Thermal magnetization of the spin-½ Ising antiferromagnet in a tilted field on the pyrochlore lattice at T = 8

The infinite pyrochlore lattice has sites A, B, C and D in each cell (x,y,z). The bonds are A–B, A–B(−1,0,0), A–C, A–C(0,−1,0), A–D, A–D(0,0,−1), B–C, B–C(1,−1,0), B–D, B–D(1,0,−1), C–D, C–D(0,1,−1) and their translates, where a bare letter means cell 0. Each site has Pauli matrices X, Y, Z, and H is the sum of ZᵢZⱼ over bonds and −Xᵢ − 2 Zᵢ over sites. Bound ⟨Z₁⟩, where spin 1 is on A, in any equilibrium state at temperature T = 8 that has all of H's symmetries.

Bounds are rounded outwards (lower ones down, upper ones up), unless marked "about". Gaps come from the printed numbers.

In equilibrium no local operator a can lower the free energy, which gives the energy–entropy balance ⟨a†[H,a]⟩/T ≥ ⟨a†a⟩ ln(⟨a†a⟩/⟨aa†⟩). The right side is convex, and so at least its tangent (1 + t)⟨a†a⟩ − c⟨aa†⟩ whenever c ≥ eᵗ.

Number the nearby sites 2 = B, 3 = B(−1,0,0), 4 = C, 5 = C(0,−1,0), 6 = D, 7 = D(0,0,−1), 8 = A(1,0,0), 9 = C(1,−1,0), 10 = D(1,0,−1). Then [H, X₁] = 2iY₁Z₂ + 2iY₁Z₃ + 2iY₁Z₄ + 2iY₁Z₅ + 2iY₁Z₆ + 2iY₁Z₇ − 4iY₁ and [H, Z₁] = 2iY₁, and so on. Symmetry, with complex conjugation, reduces the averages needed below to m₁ = ⟨Z₁⟩, m₂ = ⟨Z₁Z₂⟩, m₃ = ⟨X₁⟩, m₄ = ⟨Z₁Z₂Z₃⟩, m₅ = ⟨Z₁Z₂Z₄⟩, m₆ = ⟨Z₁Z₂Z₅⟩, m₇ = ⟨Z₂Z₃⟩, m₈ = ⟨Z₂Z₅⟩ and m₉ = ⟨X₁Z₂⟩. Each inequality is scaled to whole numbers.

For a lower bound:
a = X₂ + iY₂ + Z₁X₂ + iZ₁Y₂ has ⟨a†a⟩ = 4 − 4m₂, ⟨aa†⟩ = 4 + 8m₁ + 4m₂ and ⟨a†[H,a]⟩ = −8 + 40m₁ − 16m₂ + 8m₃ − 8m₄ − 16m₅ − 16m₆ + 8m₇ + 16m₈, and with t = 1/4, c = 9/7 gives −6 + 107m₁ + 57m₂ + 7m₃ − 7m₄ − 14m₅ − 14m₆ + 7m₇ + 14m₈ ≥ 0.
a = X₁X₂ + iX₁Y₂ + iY₁X₂ − Y₁Y₂ has ⟨a†a⟩ = 4 − 8m₁ + 4m₂, ⟨aa†⟩ = 4 + 8m₁ + 4m₂ and ⟨a†[H,a]⟩ = −32 + 144m₁ − 144m₂ + 8m₃ + 16m₄ + 32m₅ + 32m₆ − 16m₇ − 32m₈ − 8m₉, and with t = −1/4, c = 11/14 gives −27 + 212m₁ − 125m₂ + 7m₃ + 14m₄ + 28m₅ + 28m₆ − 14m₇ − 28m₈ − 7m₉ ≥ 0.
a = X₂ + iY₂ + Z₂ + iZ₁Y₂ has ⟨a†a⟩ = 4 − 2m₂ + 2m₃ + 2m₉, ⟨aa†⟩ = 4 + 4m₁ + 2m₂ − 2m₃ − 2m₉ and ⟨a†[H,a]⟩ = 26m₁ − 20m₂ + 4m₃ − 4m₄ − 8m₅ − 8m₆ + 4m₇ + 8m₈ + 16m₉, and with t = 1/2, c = 5/3 gives 8 + 119m₁ + 46m₂ − 70m₃ − 6m₄ − 12m₅ − 12m₆ + 6m₇ + 12m₈ − 52m₉ ≥ 0.
Stationarity, ⟨[H, Y₂]⟩ = 0, gives m₁ − 2m₃ + 6m₉ = 0.
Added with weights 8, 4, 1, 13, these make −148 + 1836m₁ + 2m₂ − 12m₃ − 6m₄ − 12m₅ − 12m₆ + 6m₇ + 12m₈ − 2m₉ ≥ 0. As no m exceeds 1 in size, m₁ ≥ 7/153, about 0.046.

For an upper bound:
a = X₂ − iY₂ + Z₁X₂ − iZ₁Y₂ has ⟨a†a⟩ = 4 + 8m₁ + 4m₂, ⟨aa†⟩ = 4 − 4m₂ and ⟨a†[H,a]⟩ = 8 − 24m₁ − 48m₂ + 8m₃ − 8m₄ − 16m₅ − 16m₆ − 8m₇ − 16m₈ + 8m₉, and with t = 1/4, c = 9/7 gives 8 − 91m₁ − 113m₂ + 7m₃ − 7m₄ − 14m₅ − 14m₆ − 7m₇ − 14m₈ + 7m₉ ≥ 0.
a = X₂ − iY₂ − Z₂ has ⟨a†a⟩ = 3 + 2m₁ + 2m₃, ⟨aa†⟩ = 3 − 2m₁ − 2m₃ and ⟨a†[H,a]⟩ = 12 − 14m₁ − 24m₂ + 8m₃ − 12m₉, and with t = 1/2, c = 5/3 gives 24 − 97m₁ − 36m₂ − 64m₃ − 18m₉ ≥ 0.
a = X₂ − iY₂ − Z₁X₂ + iZ₁Y₂ has ⟨a†a⟩ = 4 − 4m₂, ⟨aa†⟩ = 4 − 8m₁ + 4m₂ and ⟨a†[H,a]⟩ = 24 − 40m₁ − 48m₂ + 8m₃ + 8m₄ + 16m₅ + 16m₆ + 8m₇ + 16m₈, and with t = 1/2, c = 5/3 gives 11 − 55m₁ + 20m₂ + 3m₃ + 3m₄ + 6m₅ + 6m₆ + 3m₇ + 6m₈ ≥ 0.
a = X₁X₂ − iX₁Y₂ − iY₁X₂ − Y₁Y₂ has ⟨a†a⟩ = 4 + 8m₁ + 4m₂, ⟨aa†⟩ = 4 − 8m₁ + 4m₂ and ⟨a†[H,a]⟩ = 32 − 16m₁ − 80m₂ + 8m₃ − 16m₄ − 32m₅ − 32m₆ − 16m₇ − 32m₈ + 8m₉, and with t = 1, c = 11/4 gives 7 − 40m₁ − 7m₂ + m₃ − 2m₄ − 4m₅ − 4m₆ − 2m₇ − 4m₈ + m₉ ≥ 0.
Added with weights 1, 1, 13, 16, these make 287 − 1543m₁ − m₂ − 2m₃ + 5m₉ ≥ 0. As no m exceeds 1 in size, m₁ ≤ 295/1543, about 0.191.

Imposing this for every a on k connected sites, at 12 equally spaced t up to ±1.1, with stationarity and positive density matrices on k + 1 sites, is a semidefinite program. Gaps are relative to the last interval's midpoint, 0.135.
k | shapes of k sites | unknown averages | m₁ ≥ | m₁ ≤ | gap | time
1 | 1 | 6 | −0.135 | 0.299 | 321% | 0.09 s
2 | 1 | 40 | 0.083 | 0.173 | 67% | 0.3 s
3 | 3 | 345 | 0.104 | 0.165 | 45% | 17 s

At k = 3, the range is [−0.993, 0.966] without the balance inequalities, [0.099, 0.234] with only the negative t, [0.093, 0.166] with only the positive t, and [0.104, 0.167] with four t up to ±0.9. Leaving out stationarity gives [0.102, 0.169]. At other temperatures, with the t spaced to suit, it is [0.048, 0.056] at T = 32, [0.078, 0.100] at T = 16, [0.110, 0.238] at T = 4 and [0.103, 0.298] at T = 2.